Checking a proposed bound for the transverse-field Ising model on an open chain of four sites

Each site has a spin ½ with Pauli matrices X, Y, Z, and a string is a product of these. A bound on the lowest eigenvalue E₀ is claimed by adding the numbered lines. Is the proof sound, and is the claim true?
  (a) H = −2Z₁Z₂ − Z₂Z₃ − Z₃Z₄ − 2X₁ − 2X₂ − 2X₃ − 2X₄
    (1) −2X₁ ≥ −2
    (2) −2X₂ − 2Z₁Z₂ ≥ −2√2, as these anticommute
    (3) −2X₃ − Z₂Z₃ ≥ −√5, as these anticommute
    (4) −2X₄ − Z₃Z₄ ≥ −√5, as these anticommute
    Claim: E₀ ≥ −2 − 2√2 − 2√5
  (b) H = −Z₁Z₂ − Z₂Z₃ − Z₃Z₄ − 5X₁ − 5X₂ − 5X₃ − 5X₄
    (1) −5X₁ ≥ −5
    (2) −5X₂ − Z₁Z₂ ≥ −5, as when one string is ±1 the rest have mean 0
    (3) −5X₃ − Z₂Z₃ ≥ −5, as when one string is ±1 the rest have mean 0
    (4) −5X₄ − Z₃Z₄ ≥ −5, as when one string is ±1 the rest have mean 0
    Claim: E₀ ≥ −20

Proved bounds are rounded outwards (lower ones down, upper ones up). Percentages come from the rounded numbers as printed.

(a) Line by line:
(1) (−2X₁)² = 4, so the minimum is −2.
(2) (−2X₂ − 2Z₁Z₂)² = 8, so the minimum is −2√2.
(3) (−2X₃ − Z₂Z₃)² = 5, so the minimum is −√5.
(4) (−2X₄ − Z₃Z₄)² = 5, so the minimum is −√5.
The left sides add up to H. So the proof is sound, and E₀ ≥ −2 − 2√2 − 2√5 ≥ −9.3006.

For an upper bound, start from the state with X₁ = X₂ = X₃ = X₄ = 1. With c = cos θ and s = sin θ, U = exp(iθG/2) has U†PU = cP + i·sPG if P anticommutes with G. Apply U in turn for
  G = Y₁Z₂, c₁ = 15/17, s₁ = 8/17
  G = Z₂Y₃, c₂ = 24/25, s₂ = 7/25
  G = Z₃Y₄, c₃ = 24/25, s₃ = 7/25
Only products of the fixed strings have nonzero means in the starting state, so ⟨Z₁Z₂⟩ = s₁ = 8/17, ⟨Z₂Z₃⟩ = s₂ = 7/25, ⟨Z₃Z₄⟩ = s₃ = 7/25, ⟨X₁⟩ = c₁ = 15/17, ⟨X₂⟩ = c₁c₂ = 72/85, ⟨X₃⟩ = c₂c₃ = 576/625, ⟨X₄⟩ = c₃ = 24/25. This gives ⟨H⟩ = −2·(8/17) − 7/25 − 7/25 − 2·(15/17) − 2·(72/85) − 2·(576/625) − 2·(24/25) = −8.7232.

Hence −9.3006 ≤ E₀ ≤ −8.7232, a gap of 6.6% of the trial energy's depth below the spectrum's mean (at 0). Numerically (uncertified) E₀ ≈ −8.7357, so the lower bound has 98% of the slack.

(b) Line by line:
(1) (−5X₁)² = 25, so the minimum is −5.
(2) (−5X₂ − Z₁Z₂)² = 26, so the minimum is −√26, not −5. It is reached where no one string is ±1.
(3) (−5X₃ − Z₂Z₃)² = 26, so the minimum is −√26, not −5. It is reached where no one string is ±1.
(4) (−5X₄ − Z₃Z₄)² = 26, so the minimum is −√26, not −5. It is reached where no one string is ±1.
The left sides add up to H. With lines (2), (3) and (4) corrected, the argument proves only E₀ ≥ −5 − √26 − √26 − √26 = −5 − 3√26 ≥ −20.2971, against the claimed −20.

For an upper bound, take these blocks side by side (unnormalized, with Z = 1 on ↑):
  6|↑↑↑⟩ + 5|↑↑↓⟩ + 5|↑↓↑⟩ + 5|↑↓↓⟩ + 5|↓↑↑⟩ + 5|↓↑↓⟩ + 5|↓↓↑⟩ + 6|↓↓↓⟩ on sites 1, 2 and 3, with ⟨X₁⟩ = ⟨X₂⟩ = ⟨X₃⟩ = 110/111, ⟨Z₃⟩ = 0, ⟨Z₁Z₂⟩ = ⟨Z₂Z₃⟩ = 11/111
  |↑⟩ + |↓⟩ on site 4, with ⟨X₄⟩ = 1, ⟨Z₄⟩ = 0
A term's mean is the product of its parts' means in the blocks. This gives ⟨H⟩ = −11/111 − 11/111 − 5·(110/111) − 5·(110/111) − 5·(110/111) − 5 = −2227/111 ≤ −20.0630. That is below the claimed bound, so the claim is false.

Hence −20.2971 ≤ E₀ ≤ −20.0630, a gap of 1.2% of the trial energy's depth below the spectrum's mean (at 0). Numerically E₀ ≈ −20.1501, so the lower bound has 63% of the slack.